Weighted cluster bounds for the spinless t–V model on a chain with four-rings, pentagons and three sites per cell at n = 1/3

Spinless fermions move on an infinite one-dimensional lattice with sites A, B and C in each cell. Each cell's bonds, with the far end's cell offset in brackets, are of four types:
  α: A–C
  β: B–C, A–B(1)
  γ: B–B(1)
  δ: C–A(1)
Coordination numbers are 3 for A and C, and 4 for B.

  H = Σ_bonds [−t T_ij + V n_i n_j],

with T_ij = c†_i c_j + h.c. and n_i = c†_i c_i. Here t = 1 and V = 2. There are n = 1/3 fermions per site, or 1 per cell, and e is the ground-state energy per site. How well do clusters of 2 to 14 sites bound e from below?

Bounds are rounded outwards (lower ones down, upper ones up), and levels are rounded down unless marked “about”; a tiny safety margin can shift even round values. Unless stated otherwise, gaps and percentages come from the printed numbers.

Single bonds. Sharing each site's terms equally among its bonds writes H − μ Σ n_i, with μ = −3, as a sum of two-site operators h.
  α, 1 per cell (1 = A, 2 = C): h = −T_12 + 2 n_1 n_2 + (n_1 + n_2). With N = 0 to 2 fermions the lowest levels are 0, 0 and 4.
  β, 2 per cell (1 = B, 2 = C): h = −T_12 + 2 n_1 n_2 + 0.75 n_1 + n_2. The levels are 0, 0.875 − 0.125√65 ≥ −0.1328 and 3.75.
  γ, 1 per cell (1 = B, 2 = B): h = −T_12 + 2 n_1 n_2 + 0.75(n_1 + n_2). The levels are 0, −0.25 and 3.5.
  δ, 1 per cell (1 = C, 2 = A): the same h as α.
A cell has ⟨Σ n_i⟩ = 1, so e ≥ [0 + 2 × (−0.1328) − 0.25 + 0 − 3]/3 ≥ −1.1719.

Upper bounds come from trial states. Uncorrelated sites, filled at random, have energy 10/27. A Hartree–Fock state in a tripled cell (densities that differ by up to 0.67 on equivalent sites) gives e ≤ −0.4423. Matrix-product states of bond dimension 16, 40 and 100 give e ≤ −0.4548, −0.4559 and −0.4562. A gap is the distance from a lower bound to −0.4562, relative to the energy 10/27 + 0.4562 ≈ 0.8266 gained over the uncorrelated sites.

Anderson's clusters. Averaging a ground state over the lattice's symmetries keeps its energy and gives equivalent terms equal means. The equivalent sites are A ~ C. So if a cluster operator h has the same total coefficient, for each type of term, as one cell of H − μ Σ n_i, then 3e − μ = ⟨h⟩, which is at least the lowest level λ of h over all sectors of particle number. Each bound has its own best μ, and a cluster's means refer to a mixture of the lowest states of h with the right density. Several clusters (I, II, …) may share h, and then their λ add. In equal sharing, each of them counts once for every symmetric copy that it has per cell. The table gives the lower bound on e when each total is shared equally, and when the shares are optimized. Sites are named by position, so B1 is site B of cell 1.
row | sites | shape | bonds | largest sector | equal weights | optimized | gap | seconds
(a) | A0 B0 C0; A0 B0 B1; A0 C0 A1 | path; path; path | 1α 1β; 1β 1γ; 1α 1δ | 3 | −1.2168 | −1.1112 | 79% | <0.1
(b) | A0 C0 A1; A0 B0 B1 | path; path | 1α 1δ; 1β 1γ | 3 | −1.2168 | −1.1112 | 79% | <0.1
(c) | A0 B0 C0 B1; A0 C0 A1 B1 | 4-ring; path | 1α 2β 1γ; 1α 1β 1δ | 6 | −0.9598 | −0.8336 | 46% | 0.1
(d) | A0 B0 C0 A1; A0 B0 B1 C1 | star; star | 1α 1β 1δ; 2β 1γ | 6 | −0.8881 | −0.8450 | 47% | 0.1
(e) | A0 B0 C0 A1 B1 | 4-ring, one dangling site | 1α 2β 1γ 1δ | 10 | −0.7626 | −0.6996 | 29% | <0.1
(f) | A0 B0 C0 A1 B1 C1 | 4-ring, two 5-rings | 2α 3β 1γ 1δ | 20 | −0.7479 | −0.6210 | 20% | 0.1
(g) | C0 A1 B1 C1 A2 B2 | 4-ring, two dangling sites | 1α 2β 1γ 2δ | 20 | −0.6995 | −0.6885 | 28% | <0.1
(h) | A0 B0 C0 A1 B1 C1 B2 | two 4-rings, four 5-rings | 2α 4β 2γ 1δ | 35 | −0.5883 | −0.5537 | 12% | 0.1
(i) | A0 C0 A1 B1 C1 A2 B2 C2 | 4-ring, four 5-rings | 3α 4β 1γ 2δ | 70 | −0.6518 | −0.5931 | 17% | 0.2
(j) | A0 B0 C0 A1 B1 C1 A2 B2 | two 4-rings, four 5-rings, one dangling site | 2α 4β 2γ 2δ | 70 | −0.6118 | −0.5358 | 9.6% | 0.2
(k) | A0 B0 C0 A1 B1 C1 A2 B2 C2 | two 4-rings, six 5-rings | 3α 5β 2γ 2δ | 126 | −0.5921 | −0.5294 | 8.9% | 0.5
(l) | C0 A1 B1 C1 A2 B2 C2 A3 B3 | two 4-rings, four 5-rings, two dangling sites | 2α 4β 2γ 3δ | 126 | −0.6066 | −0.5296 | 8.9% | 0.2
(m) | A0 B0 C0 A1 B1 C1 A2 B2 C2 B3 | three 4-rings, eight 5-rings | 3α 6β 3γ 2δ | 252 | −0.5412 | −0.5108 | 6.6% | 0.5
(n) | A0 B0 C0 A1 B1 C1 A2 B2 C2 A3 B3 C3 | three 4-rings, ten 5-rings | 4α 7β 3γ 3δ | 924 | −0.5473 | −0.4972 | 5.0% | 2
(o) | C0 A1 B1 C1 A2 B2 C2 A3 B3 C3 A4 B4 | three 4-rings, eight 5-rings, two dangling sites | 3α 6β 3γ 4δ | 924 | −0.5703 | −0.4981 | 5.1% | 1
(p) | A0 C0 A1 B1 C1 A2 B2 C2 A3 B3 C3 A4 B4 C4 | three 4-rings, twelve 5-rings | 5α 8β 3γ 4δ | 3432 | −0.5393 | −0.4906 | 4.2% | 6
(q) | A0 B0 C0 A1 B1 C1 A2 B2 C2 A3 B3 C3 A4 B4 | four 4-rings, twelve 5-rings, one dangling site | 4α 8β 4γ 4δ | 3432 | −0.5427 | −0.4863 | 3.6% | 16
With equal weights (i), (j), (k), (l), (n), (o) and (q) each lose to some smaller cluster. Optimized, (j) with 8 sites beats every equal-weight row.

Number the sites as listed, from 1. Row (a) has bonds α 13, β 23 in I, β 13, γ 23 in II and α 12, δ 23 in III. Its optimized weights, at μ = −0.12, round to
  h on I = −0.57 T_13 − 0.89 T_23 + 1.05 n_1 n_3 + 2.01 n_2 n_3 − 0.42 n_1 + 0.48 n_3 − 0.1 n_2.
  h on II = −1.11 T_13 − T_23 + 1.99 n_1 n_3 + 2 n_2 n_3 − 0.34 n_1 − 0.44 n_2 + 0.66 n_3.
  h on III = −0.43 T_12 − T_23 + 0.95 n_1 n_2 + 2 n_2 n_3 − 0.35 n_1 + 0.65 n_2 + 0.22 n_3.
With 0, 1, 2, … fermions the lowest levels are about 0.00, −0.987, −0.993, 3.02 on I; 0.00, −1.447, −1.39, 3.87 on II; 0.00, −0.780, −0.70, 3.47 on III. The proved minima give e ≥ [−0.9928 − 1.4467 − 0.7801 − 0.12]/3 = −1.1132. A separate certificate, not shown, has less rounded coefficients, and its own minima over all particle numbers give −1.1112.

Row (e) has bonds α 13, β 15 23, γ 25, δ 34. Its optimized weights, at μ = 0.46, round to
  h = −T_13 − 0.61 T_15 − 1.39 T_23 − T_25 − T_34 + 2 n_1 n_3 + 1.04 n_1 n_5 + 2.96 n_2 n_3 + 2 n_2 n_5 + 2 n_3 n_4 − 0.83 n_1 − 0.17 n_3 + 0.08 n_4 − 0.4 n_2 − 0.06 n_5.
The levels are about 0.00, −2.562, −2.564, −2.41, 0.82, 8.62. The proved minimum gives e ≥ [−2.5645 + 0.46]/3 = −0.7015. A separate certificate with less rounded coefficients gives −0.6996.

Row (f) has bonds α 13 46, β 15 23 56, γ 25, δ 34. Its optimized weights, at μ = −0.01, round to
  h = −0.5 T_13 − 0.5 T_46 − 0.6 T_15 − 0.81 T_23 − 0.59 T_56 − T_25 − T_34 + 2.12 n_1 n_3 − 0.12 n_4 n_6 + 1.32 n_1 n_5 + 2.32 n_2 n_3 + 0.36 n_5 n_6 + 2 n_2 n_5 + 2 n_3 n_4 − 0.57 n_1 − 0.13 n_3 + 0.51 n_4 + 0.21 n_6 − 0.34 n_2 + 0.35 n_5.
The levels are about 0.00, −1.851, −1.858, −1.861, −1.26, 3.16, 10.03. The proved minimum gives e ≥ [−1.8609 − 0.01]/3 ≥ −0.6237. A separate certificate with less rounded coefficients gives −0.6210.

Row (k) has bonds α 13 46 79, β 15 23 48 56 89, γ 25 58, δ 34 67. In its certificate, at μ = 0.26, h is the sum over rows of the coefficient times the average of the operators.
operators | equal share | mean at equal shares (uncertified) | optimized coefficient, rounded
T_ij on α bonds, total −1:
  T_13 | 1/3 | 0.46 | −0.35
  T_46 | 1/3 | 0.32 | −0.52
  T_79 | 1/3 | 0.29 | −0.13
T_ij on β bonds, total −2:
  T_15 | 1/5 | 0.25 | −0.4
  T_23 | 1/5 | 0.53 | −0.37
  T_48 | 1/5 | −0.01 | −0.51
  T_56 | 1/5 | −0.0007 | −0.6
  T_89 | 1/5 | 0.58 | −0.12
T_ij on γ bonds, total −1:
  T_25 | 1/2 | 0.31 | −0.41
  T_58 | 1/2 | 0.64 | −0.59
T_ij on δ bonds, total −1:
  T_34 | 1/2 | 0.46 | −0.69
  T_67 | 1/2 | 0.81 | −0.31
n_i n_j on α bonds, total 2:
  n_1 n_3 | 1/3 | 0.01 | 0.74
  n_4 n_6 | 1/3 | 0.02 | 1.29
  n_7 n_9 | 1/3 | 0.06 | −0.03
n_i n_j on β bonds, total 4:
  n_1 n_5 | 1/5 | 0.01 | 0.78
  n_2 n_3 | 1/5 | 0.02 | 0.68
  n_4 n_8 | 1/5 | 0.05 | 0.93
  n_5 n_6 | 1/5 | 0.07 | 1.31
  n_8 n_9 | 1/5 | 0.01 | 0.3
n_i n_j on γ bonds, total 2:
  n_2 n_5 | 1/2 | 0.02 | 0.93
  n_5 n_8 | 1/2 | 0.01 | 1.07
n_i n_j on δ bonds, total 2:
  n_3 n_4 | 1/2 | 0.01 | 1.14
  n_6 n_7 | 1/2 | 0.01 | 0.86
n_i on A and C, total −0.52:
  n_1 | 1/6 | 0.15 | −0.24
  n_3 | 1/6 | 0.50 | −0.03
  n_4 | 1/6 | 0.17 | −0.08
  n_6 | 1/6 | 0.40 | −0.22
  n_7 | 1/6 | 0.49 | 0.04
  n_9 | 1/6 | 0.27 | 0.01
n_i on B, total −0.26:
  n_2 | 1/3 | 0.22 | −0.22
  n_5 | 1/3 | 0.29 | 0
  n_8 | 1/3 | 0.50 | −0.04
The levels are about 0.00, −1.47, −1.845, −1.850, −1.853, −1.71, −0.71, 0.84, 4.52, 9.22. The proved minimum gives e ≥ [−1.8532 + 0.26]/3 ≥ −0.5311. A separate certificate with less rounded coefficients gives −0.5294. Equal weights let ⟨T_89⟩ exceed ⟨T_48⟩ by 0.59, and the optimum brings both to about 0.33.

Reweighting (k) gains 0.0627, or 46% of its gap at equal weights. By the unrounded bounds of separate runs, reweighting only T_ij gives 53% of that gain, only n_i gives 41% and only n_i n_j gives 19%. Reweighting all but T_ij gives 62%, all but n_i gives 76% and all but n_i n_j gives 90%.

The gap 0.0732 of (k) splits among the terms of H by the difference of their uncertified means:
term | coefficient per site | mean in the bound | in the best trial state | part of the gap
T_ij on α bonds | −1/3 | 0.3327 | 0.3422 | −0.003
T_ij on β bonds | −2/3 | 0.3341 | 0.3149 | 0.013
T_ij on γ bonds | −1/3 | 0.3297 | 0.2329 | 0.032
T_ij on δ bonds | −1/3 | 0.4951 | 0.4351 | 0.020
n_i n_j on α bonds | 2/3 | 0.0325 | 0.0317 | −0.001
n_i n_j on β bonds | 4/3 | 0.0255 | 0.0261 | 0.001
n_i n_j on γ bonds | 2/3 | 0.0195 | 0.0294 | 0.007
n_i n_j on δ bonds | 2/3 | 0.0159 | 0.0224 | 0.004

Result: −0.4863 ≤ e ≤ −0.4562, a gap of 3.6%. The lower bound comes from row (q), by a separate certificate that is not shown. The best mean-field energy found, −0.4423, is too high by 0.0139 to 0.0440.